Bose–Bose mixture on the square lattice at filling 1/2 + 1/2

Each site of the infinite square lattice holds any number of bosons a and b, with n = n_a + n_b. A site has 4 neighbours.
H = −Σ_⟨ij⟩ K_ij + Σ u_i, with K_ij = a_i†a_j + ¼b_i†b_j + h.c. and u = 3n_a(n_a − 1) + 6n_b(n_b − 1) + (3/2)n_a n_b.
Bound e, the lowest energy per site at mean density ⟨n_a⟩ = 1/2 and ⟨n_b⟩ = 1/2.

Bounds and percentage ranges are rounded outwards (lower ends down, upper ends up), and the tail's coefficients down. Gaps and other percentages come from the printed numbers.

Anderson's bound writes H as a sum of overlapping cluster Hamiltonians h, each at least its lowest level. A chemical potential handles the density: replacing u by v = u + 0.79n_a − 0.45n_b shifts e by 0.17. Each h conserves N = Σ n, so small N can be diagonalized (levels at or near the minimum are rounded down, to certified floors). For the tail of large N, h is bounded by a sum of one-site floors, since K_ij ≤ κ_i + κ_j with κ = n_a + ¼n_b, and minimizing over the composition gives u ≥ 2.325n² − 3n_a − 6n_b. Of the coefficients of n_a and n_b, the lower is used for n.
A bond has h = −K₁₂ + ¼(v₁ + v₂). On |a, b⟩, |ab, 0⟩ (symmetrized) it is [0.085, −5/4; −5/4, 0.46]. For N = 0…5 the lowest levels, with their (N_a, N_b), are 0, −0.803 (1, 0), −0.9915 (1, 1), −0.9921 (2, 1), −0.548 (2, 2), 0.369 (3, 2). For whole n the floor is 0.58125n² − 1.8625n ≥ 2n − 6.35625 on each end, so h ≥ 2N − 12.7125, which is at least −0.7125 from N = 6 on. So e ≥ −0.17 + 2 × (−0.9921) ≥ −2.155.

For the star of bonds around a site, let h be 0.46u + 0.92n_a − 0.25n_b at the centre, plus the mean of 0.54u + 0.83n_a − 0.25n_b − 2K over its 4 neighbours. For N = 0…7 the lowest levels, with their (N_a, N_b), are 0, −0.498 (1, 0), −0.795 (1, 1), −0.992 (2, 1), −1.0595 (2, 2), −1.0588 (3, 2), −1.011 (3, 3), −0.893 (3, 4), and none is below −0.642 from there to N = 15. For whole n the floor is 1.0695n² − 3.51n ≥ 1.2n − 5.142 on the centre and 0.31387n² − 0.9975n ≥ 1.2n − 3.76808 on each of 4 tips, so h ≥ 1.2N − 20.215, which is at least −1.015 from N = 16 on. The stars add up to H with u replaced by u + 1.75n_a − 0.5n_b, so e ≥ −0.625 − 1.0595 ≥ −1.685.

Trial states bound e from above. The best Gutzwiller product of one-site states that was found has probabilities P(0), P(1), … ≈ 0.241, 0.537, 0.204, 0.017, 0.001, <0.001, … with |⟨a⟩| = 0.67 and |⟨b⟩| = 0.54. From its unrounded amplitudes, on-site energy 0.634 and hopping −2.0979 give e ≤ −1.463. Products of clusters of 2 sites, holding 1/4 of the bonds, give −1.476. Those of 3 sites, holding 1/3 of the bonds, give −1.481.

In the table, a cluster's bonds first have equal weights within a class, each with its share of its ends. Then each u, n_a, n_b and bond gets its own weight. The chemical potential is optimized for every entry. Sectors up to the listed N are certified one by one, on symmetric states, which hold the lowest level by Perron–Frobenius. An asterisk means that the tail's floor is reached, so a higher N could do better. Gaps from the reweighted bounds to −1.481 are relative to T = 2.10, the size of the hopping energy in the cluster product.
clusters | sites | N ≤ | states in the largest sector | e ≥ (equal) | e ≥ (reweighted) | gap | seconds
bonds | 2 | 18 | 50 | −2.153 | −2.153 | 32% | 0.7
pairs of adjacent bonds | 3 | 10 | 225 | −1.829 | −1.825 | 16% | 0.9
4-rings | 4 | 12 | 952 | −1.783 | −1.783 | 14% | 2
stars | 5 | 15 | 8579 | −1.695* | −1.684* | 9.7% | 10

For the stars, leaving the weights of n or of u unoptimized gives −1.684 or −1.694. With all weights free, also making equivalent sites agree on every P(n) up to n = 4 gives −1.679. Thus −1.679 ≤ e ≤ −1.481, and the Gutzwiller bound is too high by 0.85% to 11% of T.

With the hopping scaled by s, using reweighted 4-rings:
s | e ≥ | Gutzwiller e ≤
1/4 | −0.216 | −0.084
1/2 | −0.687 | −0.475
3/4 | −1.222 | −0.951
5/4 | −2.357 | −1.997
3/2 | −2.939 | −2.543
2 | −4.120 | −3.662
As e is concave in s, the true hopping energy at s = 1 is at least (−4.12 + 1.481)/1 = −2.639 and at most (−1.481 + 0.216)/0.75 < −1.686.